Testing eleven moments of four fermion modes

The c are fermion operators, and n = c†c. Does any state have these means?
  (a) ⟨n₂⟩ = 0.8, ⟨n₃⟩ = 0.16, ⟨n₄⟩ = 0.2, ⟨n₁n₄⟩ = 0.04, ⟨n₂n₃⟩ = 0, ⟨n₂n₄⟩ = 0.16, ⟨c†₂c₃⟩ = −0.32, ⟨n₃c†₁c₄⟩ = 0, ⟨n₃c†₂c₄⟩ = 0, ⟨n₄c†₁c₂⟩ = 0.08, ⟨c†₁c†₂c₄c₃⟩ = −0.2
  (b) ⟨n₂⟩ = 0.15, ⟨n₃⟩ = 0.9, ⟨n₄⟩ = 0.7, ⟨n₁n₄⟩ = 0.3, ⟨n₂n₃⟩ = 0.05, ⟨n₂n₄⟩ = 0.05, ⟨c†₂c₃⟩ = −0.05, ⟨n₃c†₁c₄⟩ = −0.3, ⟨n₃c†₂c₄⟩ = 0.15, ⟨n₄c†₁c₂⟩ = −0.2, ⟨c†₁c†₂c₄c₃⟩ = 0.15
  (c) ⟨n₂⟩ = 0.76, ⟨n₃⟩ = 0.12, ⟨n₄⟩ = 0.56, ⟨n₁n₄⟩ = 0.16, ⟨n₂n₃⟩ = 0.04, ⟨n₂n₄⟩ = 0.36, ⟨c†₂c₃⟩ = 0.24, ⟨n₃c†₁c₄⟩ = −0.14, ⟨n₃c†₂c₄⟩ = −0.04, ⟨n₄c†₁c₂⟩ = 0.24, ⟨c†₁c†₂c₄c₃⟩ = 0.12
  (d) ⟨n₂⟩ = 0.5, ⟨n₃⟩ = 0.6, ⟨n₄⟩ = 0.1, ⟨n₁n₄⟩ = 0, ⟨n₂n₃⟩ = 0.1, ⟨n₂n₄⟩ = 0, ⟨c†₂c₃⟩ = 0.4, ⟨n₃c†₁c₄⟩ = −0.2, ⟨n₃c†₂c₄⟩ = 0.1, ⟨n₄c†₁c₂⟩ = 0, ⟨c†₁c†₂c₄c₃⟩ = 0.2

(a) For A = x₁·c†₁c₄ + x₂·c†₂c₄ + x₃·c†₃c₂ + x₄·n₃ with real x, every state has ⟨A†A⟩ = xᵀMx ≥ 0 (the G condition). Here Mᵢⱼ is the real part of ⟨Oᵢ†Oⱼ⟩, for the operators O in A. The given means are real, so the adjoint of each operator has the same mean:
  M₁₁ = ⟨n₄⟩ − ⟨n₁n₄⟩; M₁₂ = −⟨n₄c†₁c₂⟩; M₁₃ = −⟨c†₁c†₂c₄c₃⟩; M₁₄ = ⟨n₃c†₁c₄⟩
  M₂₂ = ⟨n₄⟩ − ⟨n₂n₄⟩; M₂₃ = 0; M₂₄ = ⟨n₃c†₂c₄⟩
  M₃₃ = ⟨n₂⟩ − ⟨n₂n₃⟩; M₃₄ = ⟨c†₂c₃⟩
  M₄₄ = ⟨n₃⟩
With the given numbers, M = [[0.16, −0.08, 0.2, 0], [−0.08, 0.04, 0, 0], [0.2, 0, 0.8, −0.32], [0, 0, −0.32, 0.16]]. No principal 2 × 2 minor is negative. Completing squares,
  25xᵀMx = (−2x₁ + x₂)² + 4(−2x₃ + x₄)² + (1/4)(5x₁ + 4x₃)² − (25/4)x₁².

The squared forms are independent, so a negative coefficient makes xᵀMx negative for some x, and no state has these means. For example, A = −n₃ + c†₁c₄ + c†₂c₄ − c†₃c₂ demands ⟨n₂⟩ + ⟨n₃⟩ + 2⟨n₄⟩ + 2⟨c†₂c₃⟩ − ⟨n₁n₄⟩ − ⟨n₂n₃⟩ − ⟨n₂n₄⟩ − 2⟨n₃c†₁c₄⟩ − 2⟨n₃c†₂c₄⟩ − 2⟨n₄c†₁c₂⟩ + 2⟨c†₁c†₂c₄c₃⟩ ≥ 0, but 0.8 + 0.16 + 2·0.2 + 2·(−0.32) − 0.04 − 0.16 − 2·0.08 + 2·(−0.2) = −0.04.

(b) With the given numbers, M = [[0.4, 0.2, −0.15, −0.3], [0.2, 0.65, 0, 0.15], [−0.15, 0, 0.1, −0.05], [−0.3, 0.15, −0.05, 0.9]]. Completing squares,
  20xᵀMx = (1/2)(−3x₁ + 2x₃ − x₄)² + (1/14)(7x₁ + 8x₂ − 15x₄)² + (1/70)(81x₂ + 10x₄)² − (853/10)x₂².

No state has these means: A = n₃ + 2c†₁c₄ − c†₂c₄ + 2c†₃c₂ demands 4⟨n₂⟩ + ⟨n₃⟩ + 5⟨n₄⟩ + 4⟨c†₂c₃⟩ − 4⟨n₁n₄⟩ − 4⟨n₂n₃⟩ − ⟨n₂n₄⟩ + 4⟨n₃c†₁c₄⟩ − 2⟨n₃c†₂c₄⟩ + 4⟨n₄c†₁c₂⟩ − 8⟨c†₁c†₂c₄c₃⟩ ≥ 0, but 4·0.15 + 0.9 + 5·0.7 + 4·(−0.05) − 4·0.3 − 4·0.05 − 0.05 + 4·(−0.3) − 2·0.15 + 4·(−0.2) − 8·0.15 = −0.15.

(c) With the given numbers, M = [[0.4, −0.24, −0.12, −0.14], [−0.24, 0.2, 0, −0.04], [−0.12, 0, 0.72, 0.24], [−0.14, −0.04, 0.24, 0.12]]. Completing squares,
  50xᵀMx = (2/5)(−6x₁ + 5x₂ − x₄)² + (−x₁ + 6x₃ + 2x₄)² + (1/40)(−37x₁ + 8x₄)² − (237/8)x₁².

No state has these means: A = n₃ + c†₁c₄ + c†₂c₄ demands ⟨n₃⟩ + 2⟨n₄⟩ − ⟨n₁n₄⟩ − ⟨n₂n₄⟩ + 2⟨n₃c†₁c₄⟩ + 2⟨n₃c†₂c₄⟩ − 2⟨n₄c†₁c₂⟩ ≥ 0, but 0.12 + 2·0.56 − 0.16 − 0.36 + 2·(−0.14) + 2·(−0.04) − 2·0.24 = −0.12.

(d) With the given numbers, M = [[0.1, 0, −0.2, −0.2], [0, 0.1, 0, 0.1], [−0.2, 0, 0.4, 0.4], [−0.2, 0.1, 0.4, 0.6]]. Completing squares,
  10xᵀMx = (x₂ + x₄)² + (x₁ − 2x₃ − 2x₄)² + x₄².

No square has a negative coefficient, which proves nothing by itself. But the means are those of −2|1100⟩ − 2|1010⟩ + |0110⟩ − |0011⟩ (created in the order of the modes), of squared norm 10.